Completing the square for a cubic potential on the line

(a) A particle on the line has H = −d²/dx² + V with V = 9|x|³ + 2x² + |x| (ħ²/2m = 1). E₀ is its lowest energy. Bound E₀ from below by factorizing H, and from above by a trial state.
(b) E₀ is its lowest energy among odd states. The rest is as in (a).

Bounds are rounded outwards (lower ones down, upper ones up). Gaps, and the percentages by which bounds miss, come from the rounded numbers as printed.

(a) The ground state has no node, so work among even states. By symmetry all formulas are written for x > 0.

For real W(x), integrating ‖ψ′ + Wψ‖² by parts gives H = A†A + U, with A = d/dx + W and U = V + W′ − W² (W(0) = 0 leaves no boundary term). As A†A ≥ 0, E₀ ≥ inf U, and a number lies under U if the difference can be written with no negative term.

With W = ax, U = 9x³ + (2 − a²)x² + x + a, and inf U is largest near a = 2.96. For W = 3x,
  W′ = 3 and W² = 9x²
  U = 9x³ − 7x² + x + 3
  U − 17/6 = 9x³ − 7x² + x + 1/6 = 9x(x − 5/12)² + (1/2)(x − 9/16)² + 13/1536 ≥ 0
so E₀ ≥ 17/6 > 2.833.

Upper bound. The mean energy of any trial state is at least E₀. The state ψ = e^(−a²x²/2) has ⟨xⁿ⁺²⟩/⟨xⁿ⟩ = (n + 1)/(2a²) and ⟨x⟩ = 1/(√π·a), and kinetic energy a²/2. So ⟨H⟩ = a²/2 + 9/(√π·a³) + 1/a² + 1/(√π·a), which has a minimum near a = 1.83, and a = 9/5 gives E₀ ≤ 81/50 + 125/(81√π) + 25/81 + 5/(9√π) < 3.113.

So 2.833 ≤ E₀ ≤ 3.113, a gap of 9.0% of the zero-point energy. Numerically (uncertified) E₀ ≈ 3.1034. On the same scale the lower bound misses it by 8.7%, and the upper by 0.31%. In the numerical state, ⟨A†A⟩ makes up 9% of E₀ − 17/6 and ⟨U − 17/6⟩ the other 91%.

(b) Writing ψ = xf(|x|) makes f a radial function in 3 dimensions, with ∇²f = f″ + 2f′/x and weight x². Below, x stands for |x|.

For real W(x), integrating ‖f′ + Wf‖² by parts gives H = A†A + U, with A = d/dx + W and U = V + div W − W², where div W = W′ + 2W/x (it is enough to treat f that vanish near x = 0).

With W = ax, U = 9x³ + (2 − a²)x² + x + 3a, and inf U is largest near a = 3.42. For W = 7x/2,
  div W = 21/2 and W² = 49x²/4
  U = 9x³ − 41x²/4 + x + 21/2
  U − 463/50 = 9x³ − 41x²/4 + x + 31/25 = (x − 7/10)²(9x + 31/20) + (4/5)(x − 31/40)² ≥ 0
so E₀ ≥ 463/50 = 9.26.

With W = kx + b + a/x, U = 9x³ + (2 − k²)x² + (1 − 2bk)x − 2ak − b² + 3k + (2b − 2ab)/x + (a − a²)/x², and inf U is largest near a = 0.0705, b = −0.371 and k = 3.89. For W = 31x/8 − 3/8 + 3/(40x),
  div W = 93/8 − 3/(4x) + 3/(40x²) and W² = 961x²/64 − 93x/32 + 231/320 − 9/(160x) + 9/(1600x²)
  U = 9x³ − 833x²/64 + 125x/32 + 3489/320 − 111/(160x) + 111/(1600x²)
  x²(U − 949/100) = 9x⁵ − 833x⁴/64 + 125x³/32 + 2261x²/1600 − 111x/160 + 111/1600 = (x − 1/5)²[(x − 7/10)²(9x + 1027/560) + (605/448)(x − 42/55)²] + (1/64)(x − 42/125)² + 83/500000 ≥ 0
so E₀ ≥ 949/100 = 9.49.

Upper bound. The state f = e^(−a²x²/2) has ⟨xⁿ⁺²⟩/⟨xⁿ⟩ = (n + 3)/(2a²) and ⟨x⟩ = 2/(√π·a), and kinetic energy 3a²/2. So ⟨H⟩ = 3a²/2 + 36/(√π·a³) + 3/a² + 2/(√π·a), which has a minimum near a = 1.91, and a = 19/10 gives E₀ ≤ 1083/200 + 36000/(6859√π) + 300/361 + 20/(19√π) < 9.802.

So 9.490 ≤ E₀ ≤ 9.802, a gap of 3.2% of the height above the bottom of the well. Numerically (uncertified) E₀ ≈ 9.7831. On the same scale the lower bounds 9.260 and 9.490 miss it by 5.3% and 3.0%, and the upper by 0.19%. In the numerical state, and for the last W, ⟨A†A⟩ makes up 7% of E₀ − 949/100 and ⟨U − 949/100⟩ the other 93%.